A particle in a polyiamond of 43 triangles

·· ·· ·· ·· ·· ·· ▼A ▲B ·· ·· ·· ··
·· ·· ·· ·· ▲C ▼D ▲E ▼F ▲G ▼H ·· ··
·· ▲I ▼J ▲K ▼L ▲M ▼N ▲O ▼P ▲Q ▼R ▲S
▲T ▼U ▲V ▼W ▲X ▼Y ▲Z ▼a ▲b ▼c ·· ▼d
▼e ▲f ▼g ▲h ▼i ▲j ▼k ·· ▼l ·· ·· ··
▲m ▼n ▲o ▼p ·· ▼q ·· ·· ·· ·· ·· ··

These equilateral triangles of side 1 are joined along their common edges. Bound the lowest eigenvalue λ₁ of the continuum −∇² with hard walls. Is the uncorrected Crouzeix–Raviart level a lower bound?

Bounds are rounded outwards (lower ones down, upper ones up), and the tabulated levels μ are rounded down. Gaps and percentages come from the printed numbers.

The area is 43√3/4, so Faber–Krahn gives λ₁ ≥ 0.9757. Along the three lattice directions, chord lengths ℓ are at most (6, 6, 4) in N; (6, 5, 4) in K, O, P and X; (5, 5, 4) in W and a. Each chord costs at least π²/ℓ², |∇ψ|² is 2/3 of the three squared derivatives' sum, and no triangle, listed or not, has a smaller Σ1/ℓ² than the first, so λ₁ ≥ (2π²/3)(1/36 + 1/36 + 1/16) ≥ 0.7767.

Crouzeix–Raviart functions are linear on each triangle and match only at edge midpoints. Their lowest level μ obeys μu = 16u − 4s, where s sums u over the other edges of an edge's two triangles. By Collatz–Wielandt, the largest s/u for any positive u on the 52 inner edges bounds μ from below:

edge | u | s | s/u ≤
AB | 8 | 27 | 3.375
BF | 27 | 8 + 49 + 41 = 98 | 3.630
CD | 24 | 48 + 40 = 88 | 3.667
CL | 48 | 24 + 69 + 84 = 177 | 3.688
DE | 40 | 24 + 49 + 72 = 145 | 3.625
EF | 49 | 27 + 40 + 72 + 41 = 180 | 3.674
EN | 72 | 40 + 49 + 92 + 84 = 265 | 3.681
FG | 41 | 27 + 49 + 25 + 49 = 150 | 3.659
GH | 25 | 41 + 49 = 90 | 3.600
GP | 49 | 41 + 25 + 69 + 45 = 180 | 3.674
IJ | 20 | 27 + 45 = 72 | 3.600
IU | 27 | 20 + 26 + 53 = 99 | 3.667
JK | 45 | 20 + 69 + 77 = 166 | 3.689
KL | 69 | 48 + 45 + 77 + 84 = 254 | 3.682
KW | 77 | 45 + 69 + 78 + 92 = 284 | 3.689
LM | 84 | 48 + 69 + 92 + 99 = 308 | 3.667
MN | 92 | 72 + 84 + 99 + 84 = 339 | 3.685
MY | 99 | 84 + 92 + 99 + 89 = 364 | 3.677
NO | 84 | 72 + 92 + 69 + 77 = 310 | 3.691
OP | 69 | 49 + 84 + 77 + 45 = 255 | 3.696
Oa | 77 | 84 + 69 + 75 + 56 = 284 | 3.689
PQ | 45 | 49 + 69 + 22 + 26 = 166 | 3.689
QR | 22 | 45 + 26 + 7 = 78 | 3.546
Qc | 26 | 45 + 22 + 29 = 96 | 3.693
RS | 7 | 22 + 2 = 24 | 3.429
Sd | 2 | 7 | 3.500
TU | 26 | 27 + 14 + 53 = 94 | 3.616
Te | 14 | 26 + 24 = 50 | 3.572
UV | 53 | 27 + 26 + 78 + 64 = 195 | 3.680
VW | 78 | 77 + 53 + 64 + 92 = 286 | 3.667
Vg | 64 | 53 + 78 + 47 + 58 = 236 | 3.688
WX | 92 | 77 + 78 + 99 + 85 = 339 | 3.685
XY | 99 | 99 + 92 + 85 + 89 = 365 | 3.687
Xi | 85 | 92 + 99 + 65 + 58 = 314 | 3.695
YZ | 89 | 99 + 99 + 75 + 55 = 328 | 3.686
Za | 75 | 77 + 89 + 55 + 56 = 277 | 3.694
Zk | 55 | 89 + 75 + 38 = 202 | 3.673
ab | 56 | 77 + 75 + 29 + 23 = 204 | 3.643
bc | 29 | 26 + 56 + 23 = 105 | 3.621
bl | 23 | 56 + 29 = 85 | 3.696
ef | 24 | 14 + 47 + 27 = 88 | 3.667
fg | 47 | 64 + 24 + 27 + 58 = 173 | 3.681
fn | 27 | 24 + 47 + 12 + 15 = 98 | 3.630
gh | 58 | 64 + 47 + 65 + 38 = 214 | 3.690
hi | 65 | 85 + 58 + 38 + 58 = 239 | 3.677
hp | 38 | 58 + 65 + 15 = 138 | 3.632
ij | 58 | 85 + 65 + 38 + 26 = 214 | 3.690
jk | 38 | 55 + 58 + 26 = 139 | 3.658
jq | 26 | 58 + 38 = 96 | 3.693
mn | 12 | 27 + 15 = 42 | 3.500
no | 15 | 27 + 12 + 15 = 54 | 3.600
op | 15 | 38 + 15 = 53 | 3.534

So μ ≥ 16 − 4×85/23 = 28/23, from OP and bl. Liu's bound 1/λ₁ ≤ 1/μ + (0.1893h)² allows for what such functions miss on triangles of side h. With h = 1 it gives λ₁ ≥ 1.166. From above, take a continuous piecewise linear ψ with these values on the lattice with h = 1/2, where dots lie on the wall:

                         ·   ·   ·
                           ·   0   ·
                     ·   ·   ·   2   ·   ·   ·
                   ·   5   7   7   5   2   ·
         ·   ·   ·   9  13  13  11   6   ·   ·   ·
       ·   5   9  13  17  18  15  11   6   2   0   ·
     ·   6  12  16  19  20  17  13   8   4   ·   0   ·
   ·   6  12  17  20  20  17  12   7   4   ·   ·   ·
 ·   4   9  14  17  17  15   9   ·   2   ·       ·
   ·   5  10  12  11  10   7   ·   ·   ·
     ·   5   7   6   ·   3   ·       ·
   ·   1   3   3   ·   ·   ·
 ·   ·   ·   ·   ·       ·

With Σψ² = 7366 and Σψψ′ = 19961 over neighbouring pairs, λ₁ ≤ 32(22098 − 19961)/(22098 + 19961) ≤ 1.626. On finer meshes, the same two methods give:

h | edges | μ | lower | upper | gap/upper | time
1/2 | 233 | 1.41062 | 1.393 | 1.617 | 14% | 10 ms
1/4 | 982 | 1.4626 | 1.4578 | 1.5409 | 5.4% | 20 ms
1/8 | 4028 | 1.48376 | 1.4825 | 1.5148 | 2.1% | 70 ms
1/16 | 16312 | 1.49235 | 1.4920 | 1.5050 | 0.86% | 0.8 s (also bounding λ₂ to λ₅)

Given λ₂ ≥ 2.51 from the last mesh, Lehmann–Goerisch with 3909 quartic functions narrows this to 1.498411 ≤ λ₁ ≤ 1.498484.

At h = 1, μ ≈ 1.286. With λ₁ ≈ 1.4984, and from h = 1 to 1/16, μ/λ₁ − 1 is −14%, −5.9%, −2.4%, −0.98% and −0.40%. So μ isn't seen to exceed λ₁ on these meshes, though only Liu's term guarantees a bound. That term accounts for 17% of the slack at h = 1/2 and 5.5% at 1/16.